Certifying the spin gap of [7]dendralene in the Hubbard model

The molecule is C₁₄H₁₆, with the SMILES C=CC(=C)C(=C)C(=C)C(=C)C(=C)C=C. Its 14 carbons, numbered in that order, have one π orbital each, and the 13 bonds are 1–2–3–4, 5–6, 7–8, 9–10, 11–12, 13–14, 3–5, 5–7, 7–9, 9–11 and 11–13. The Hamiltonian is H = −t Σ hᵢⱼ + U Σ nᵢ↑nᵢ↓, where hᵢⱼ = Σσ (c†ᵢσ cⱼσ + h.c.) hops along a bond. Here t = 1 and U = 1.5, so energies are in units of t.

For 14 π electrons in this finite lattice model, E(M) is the lowest energy with Sᶻ = M, that is, with total spin at least M. Is the ground state a singlet, and by what margin?

Bounds are rounded outwards (lower ones down, upper ones up). Gaps and percentages come from the rounded numbers.

The Hückel levels are ±2.285, ±1.932, ±1.453, ±1, ±0.688, ±0.518 and ±0.438, so 14 free electrons close a shell below a gap of 0.876. Atom by atom, the frontier orbitals are (0.18, 0.08, −0.14, −0.32, 0.19, 0.42, −0.20, −0.46, 0.19, 0.42, −0.14, −0.32, 0.08, 0.18) at −0.438 and (0.18, −0.08, −0.14, 0.32, −0.19, 0.42, −0.20, 0.46, −0.19, 0.42, −0.14, 0.32, −0.08, 0.18) at 0.438. Atoms 1, 3, 6, 7, 10, 11 and 14 form one sublattice, against seven in the other, so Lieb's theorem gives S = 0, but not the size of the gap.

Free electrons have −16.63 at M = 0 and −15.75 at M = 1. With the interaction, matrix-product states of bond dimension 200 give E(0) ≤ −12.136 and E(1) ≤ −11.487.

The trial states suggest Δ = E(1) − E(0) ≈ 0.649, but a positive lower bound on Δ needs a lower bound on E(1) above −12.136. We minimize ⟨H⟩ over moments for which ⟨A†B⟩ is a positive semidefinite matrix, and verify the dual solution in interval arithmetic. The sector enters as ⟨A†Z⟩ = 0 for Z = Σnᵢ − 14 and, for M = 1, the total Sᶻ − 1. Moments are averaged over particle–hole conjugation and the symmetry (1↔14, 2↔13, 3↔11, 4↔12, 5↔9, 6↔10). Rung 0 draws A and B from 1, cᵢσ, nᵢ, nᵢ↑nᵢ↓, cᵢ↑cᵢ↓ and the spins Sᵢ, and each later rung adds a family, all together with adjoints, spin-rotated images and i ↔ j.

rung | added | moments | seconds | E(0) ≥ | E(1) ≥ | Δ ≥ | Δ ≤
0 | – | 229 and 402 | 0.2 | −16.628 | −15.753 | −3.617 | 5.141
1 | nᵢ↓cᵢ↑ on the 14 atoms | 296 and 543 | 0.4 | −12.454 | −12.064 | 0.072 | 0.967
2 | Sᶻᵢcⱼ↑ + S⁻ᵢcⱼ↓ on the 13 bonds | 522 and 1026 | 1.3 | −12.249 | −11.749 | 0.387 | 0.762
3 | Sᶻᵢcₖ↑ + S⁻ᵢcₖ↓ on the 17 pairs i, k two bonds apart | 1043 and 2111 | 9.1 | −12.189 | −11.702 | 0.434 | 0.702
4 | c†ᵢσ cⱼσ′ and cᵢσ cⱼσ′ on the 13 bonds | 1320 and 2734 | 15 | −12.187 | −11.681 | 0.455 | 0.700
5 | c†ⱼ↓cᵢ↑cᵢ↓ on the 13 bonds | 1806 and 3760 | 28 | −12.182 | −11.638 | 0.498 | 0.695

Rung 1 is the first to prove Δ > 0, and the last bracket is 30% as wide as the expected gap. So the ground state is a singlet, and these bounds put every other spin at least 0.498 higher. The differences of each rung's two lower bounds, 0.390, 0.500, 0.487, 0.506 and 0.544 from rung 1 on, are only estimates. At rung 3, a rotation-invariant mixture with only ⟨S²⟩ ≥ 2 has 1043 moments and gives E(1) ≥ −12.186, a loss of 0.484.

Some uncertified moments at rung 5, beside the symmetry-averaged trial states', are:

moment | M = 0, optimum | M = 0, trial | M = 1, optimum | M = 1, trial
⟨Sᶻ₁⟩ | 0.000 | 0.000 | 0.044 | 0.027
⟨Sᶻ₂⟩ | 0.000 | 0.000 | 0.005 | 0.001
⟨Sᶻ₃⟩ | 0.000 | 0.000 | 0.019 | 0.012
⟨Sᶻ₄⟩ | 0.000 | 0.000 | 0.134 | 0.109
⟨Sᶻ₅⟩ | 0.000 | 0.000 | 0.022 | 0.022
⟨Sᶻ₆⟩ | 0.000 | 0.000 | 0.176 | 0.198
⟨Sᶻ₇⟩ | 0.000 | 0.000 | 0.021 | 0.027
⟨Sᶻ₈⟩ | 0.000 | 0.000 | 0.179 | 0.235
⟨h₁₂⟩ | 1.707 | 1.715 | 1.622 | 1.672
⟨h₂₃⟩ | 0.810 | 0.798 | 0.889 | 0.839
⟨h₃₄⟩ | 1.549 | 1.570 | 1.319 | 1.387
⟨h₃₅⟩ | 0.761 | 0.740 | 0.890 | 0.859
⟨h₅₆⟩ | 1.559 | 1.586 | 1.269 | 1.248
⟨h₅₇⟩ | 0.768 | 0.747 | 0.898 | 0.923
⟨h₇₈⟩ | 1.557 | 1.583 | 1.266 | 1.179

For other values of U the first rungs give these lower bounds on Δ.

U | E(0) ≤ | E(1) ≤ | difference | rung 1 | rung 2 | rung 3
1 | −13.468 | −12.744 | 0.724 | 0.341 | 0.541 | 0.573
2 | −10.959 | −10.377 | 0.582 | −0.162 | 0.252 | 0.321
4 | −7.540 | −7.147 | 0.393 | −0.764 | −0.123 | 0.067
8 | −4.330 | −4.106 | 0.224 | −0.953 | −0.302 | −0.021
16 | −2.257 | −2.141 | 0.116 | −0.678 | −0.226 | −0.007